Anisotropic two-photon Rabi model with a Kerr term: second level of a sector

A doublet (σz = ±1, σ₊ = σ₋† = |↑⟩⟨↓|) couples to an untruncated oscillator a. In units of a's quantum,
H = a†a + 2.5σz + 0.25a†²a² + 0.4(a²σ₊ + a†²σ₋) + 0.3(a†²σ₊ + a²σ₋).
Enclose the second-lowest eigenvalue E among the states that H connects to |1,↓⟩ (one quantum).

Bounds are rounded outwards (lower ones down, upper ones up). Gaps and percentage errors come from the printed numbers.

a²σ₊ annihilates |1,↓⟩, and a†²σ₊ and a†²σ₋ alternately generate |1,↓⟩, |3,↑⟩, |5,↓⟩, |7,↑⟩, |9,↓⟩, …. In this chain d(n) = ⟨n|H|n⟩ and β(n) = ⟨n−1|H|n⟩², counting sites from 0.
|4j+1,↓⟩: d(2j) = (4j+1) − 2.5 + 0.25(4j+1)(4j) = 4j² + 5j − 1.5, β(2j) = 0.16(4j+1)(4j).
|4j+3,↑⟩: d(2j+1) = (4j+3) + 2.5 + 0.25(4j+3)(4j+2) = 4j² + 9j + 7, β(2j+1) = 0.09(4j+3)(4j+2).
Thus d = −1.5, 7, 7.5, 20, 24.5, 41, 49.5, 70, … and β = 0, 0.54, 3.2, 3.78, 11.52, 9.9, 24.96, 18.9, ….

For any weight q > 0, a link can lower the energy by at most qψ(n)² + (β/q)ψ(n−1)², by a completed square. So H ≥ diag R, with R(n) = d(n) − q(n) − β(n+1)/q(n+1) and q(0) = 0. For the tail, q(2j) = 1.6(4j+1) and q(2j+1) = 1.6(4j+3) give, for n ≥ 1,
R(2j) = 4j² + 5j − 1.5 − 1.6(4j+1) − 0.05625(4j+2) = 4j² − 1.625j − 3.2125,
R(2j+1) = 4j² + 9j + 7 − 1.6(4j+3) − 0.1(4j+4) = 4j² + 2.2j + 1.8.
Beyond site 4, R(n) ≥ R(5) = 22.2 ≥ x = 5.363, so there the pivots of H − x, eliminated inwards by p(n) = d(n) − x − β(n+1)/p(n+1), are at least q(n). From q(5) = 17.6, rounding down:
p(4): 19.137 − 9.9/17.6 → 18.574
p(3): 14.637 − 11.52/18.574 → 14.016
p(2): 2.137 − 3.78/14.016 → 1.867
p(1): 1.637 − 3.2/1.867 → −0.077
p(0): −6.863 + 0.54/0.077 → 0.149
With one negative pivot, Sylvester's law of inertia allows at most one level below x, so E ≥ 5.363.

Cutting the chain after site 4 can only raise each level (Ritz). At x = 5.365, rounding up:
p(4): 19.135 → 19.135
p(3): 14.635 − 11.52/19.135 → 14.033
p(2): 2.135 − 3.78/14.033 → 1.866
p(1): 1.635 − 3.2/1.866 → −0.079
p(0): −6.865 + 0.54/0.079 → −0.029
Two are negative, so E < 5.365.

Likewise, with more digits and enough sites to converge, for levels 1 to 3:
level | uncoupled | lower | upper
1 | −1.5 | −1.5659 | −1.5658
2 | 7 | 5.3641 | 5.3642
3 | 7.5 | 8.8829 | 8.8830
Levels 2 and 3 stay at least 3.51 apart.

Levels 1 to 3 have the mean spacing D ≈ 5.22. Each row is a separate certificate, whose pivots keep more digits than the worked ones.
last site kept | lower (pivots) | upper (chain cut there) | gap/D | time
1 | −0.84 (tail) | 7.07 | 1.5 | 4 ms
2 | 5.33 | 5.49 | 0.031 | 4 ms
3 | 5.3623 | 5.3695 | 0.0014 | 5 ms
4 | 5.36402 | 5.36420 | 3.4e-5 | 4 ms
5 | 5.3641088 | 5.3641117 | 5.6e-7 | 4 ms
6 | 5.364110323 | 5.364110348 | 4.8e-9 | 4 ms
(tail): set by the least R further out.

The uncertified eigenvector's largest weights are 51% on |3,↑⟩ and 47% on |5,↓⟩, with ⟨a†a⟩ ≈ 3.97 and ⟨σz⟩ ≈ 0.045. Second-order perturbation theory about site 1 gives 7 + 0.54/8.5 − 3.2/0.5 ≈ 0.664, which is too low by 90% of D.